Bottom of the lowest band, from local energies, in a centred rectangular lattice with plane group cm

A particle in the infinite continuum has H = −∇² + V, where

V = −5 C₁ + 3 C₂
C₁ = cos x cos y
C₂ = sin 2y

The coordinates are the phases bᵢ·r of the conventional cell's reciprocal basis, so ∇² = ∂x² + 1.5∂y², with energies in units of ħ²b₁²/2m. Reciprocal vectors G = (h, j) have integer entries with h + j even, and |G|² = h² + 1.5j². Bound the least energy E₀, which is measured from V's mean.

Bounds are rounded outwards (lower ones down, upper ones up). Percentages come from the printed numbers.

Term by term V ≥ −(5×1 + 3×1) = −8, and subdividing the cell proves V ≥ v = −6.94. To improve on E₀ ≥ −6.94, write H = (∇ + ∇S)†·(∇ + ∇S) + ε, with S real and periodic. Here ε = V + ∇²S − |∇S|² is the local energy of exp(−S). The first term is nonnegative and annihilates exp(−S), so min ε ≤ E₀ ≤ max ε (Barta).

Build S from C₁ and C₂. Each symmetrized wave C below has −∇²C = tC, so its coefficient in ∇Cᵢ·∇Cⱼ is that in CᵢCⱼ times (tᵢ + tⱼ − t)/2.

wave | t | size at most
C₁ | 2.5 | 1
C₂ | 6 | 1
C₃ = cos x sin y | 2.5 | 1
C₄ = cos 2x | 4 | 1
C₅ = cos 2y | 6 | 1
C₆ = cos 2x cos 2y | 10 | 1
C₇ = cos x sin 3y | 14.5 | 1
C₈ = cos 4y | 24 | 1

C₁² = 1/4 + (1/4) C₄ + (1/4) C₅ + (1/4) C₆, so |∇C₁|² = 5/8 + (1/8) C₄ − (1/8) C₅ − (5/8) C₆
C₁C₂ = (1/2) C₃ + (1/2) C₇, so ∇C₁·∇C₂ = (3/2) C₃ − (3/2) C₇
C₂² = 1/2 − (1/2) C₈, so |∇C₂|² = 3 + 3 C₈

For S = s₁C₁ + s₂C₂, ε has mean −0.625 s₁² − 3 s₂², and its terms include C₁ times −5 − 2.5 s₁ and C₂ times 3 − 6 s₂.

The coefficients −2 and 0.5 would make ∇²S cancel V. Tuned for a term-by-term estimate, S = 0.5 C₂ gives
ε = −0.75 − 5 C₁ − 0.75 C₈.
The waves add up to at most 5.750 in size, so E₀ ≥ −6.50.

Tuned for the true minimum, S = −0.72 C₁ + 0.32 C₂ gives
ε = −0.6312 − 3.2 C₁ + 1.08 C₂ + 0.6912 C₃ − 0.0648 C₄ + 0.0648 C₅ + 0.324 C₆ − 0.6912 C₇ − 0.3072 C₈.
At (0, 0), ε ≈ −3.81, and subdivision proves −3.89 ≤ ε ≤ 3.8 everywhere.

Since min ε is concave in S, it can be maximized numerically, and then proved by subdivision. The listed waves join S in order of their terms' sizes in the last ε above. The shortfall is measured from the upper end of −2.6841 ≤ E₀ ≤ −2.6840, which Ritz's method and a Schur complement give in 464 fully symmetric functions (the ground state is positive, so it has that symmetry).

waves in S | rounded coefficients of C₁, C₂ | E₀ ≥ | relative shortfall | time
C₁ and C₂ | −0.72, 0.32 | −3.88 | 45% | 34 ms
+ C₃, C₇ | −1.1, 0.26 | −3.19 | 19% | 57 ms
+ C₄, C₅, C₆, C₈ | −1.1, 0.33 | −3.00 | 12% | 58 ms
+ 8 more from the previous row's ε | −1.1, 0.42 | −2.84 | 5.8% | 0.1 s
+ 16 more from the previous row's ε | −1.2, 0.44 | −2.764 | 3.0% | 0.4 s

Add one wave to C₁ and C₂ and optimize again. C₃ with a rounded coefficient of 0.39 gives E₀ ≥ −3.24 (removing 54% of the shortfall), C₄ with −0.12 gives −3.51 (31%), C₅ with 0.11 gives −3.65 (19%), C₆ with 0.084 gives −3.71 (14%), C₇ with −0.044 gives −3.69 (16%) and C₈ with −0.014 gives −3.78 (8.4%).

Second-order perturbation theory gives −5²×(1/4)/2.5 − 3²×(1/2)/6 ≈ −3.250, which is provably too low, by about 21% of |E₀|.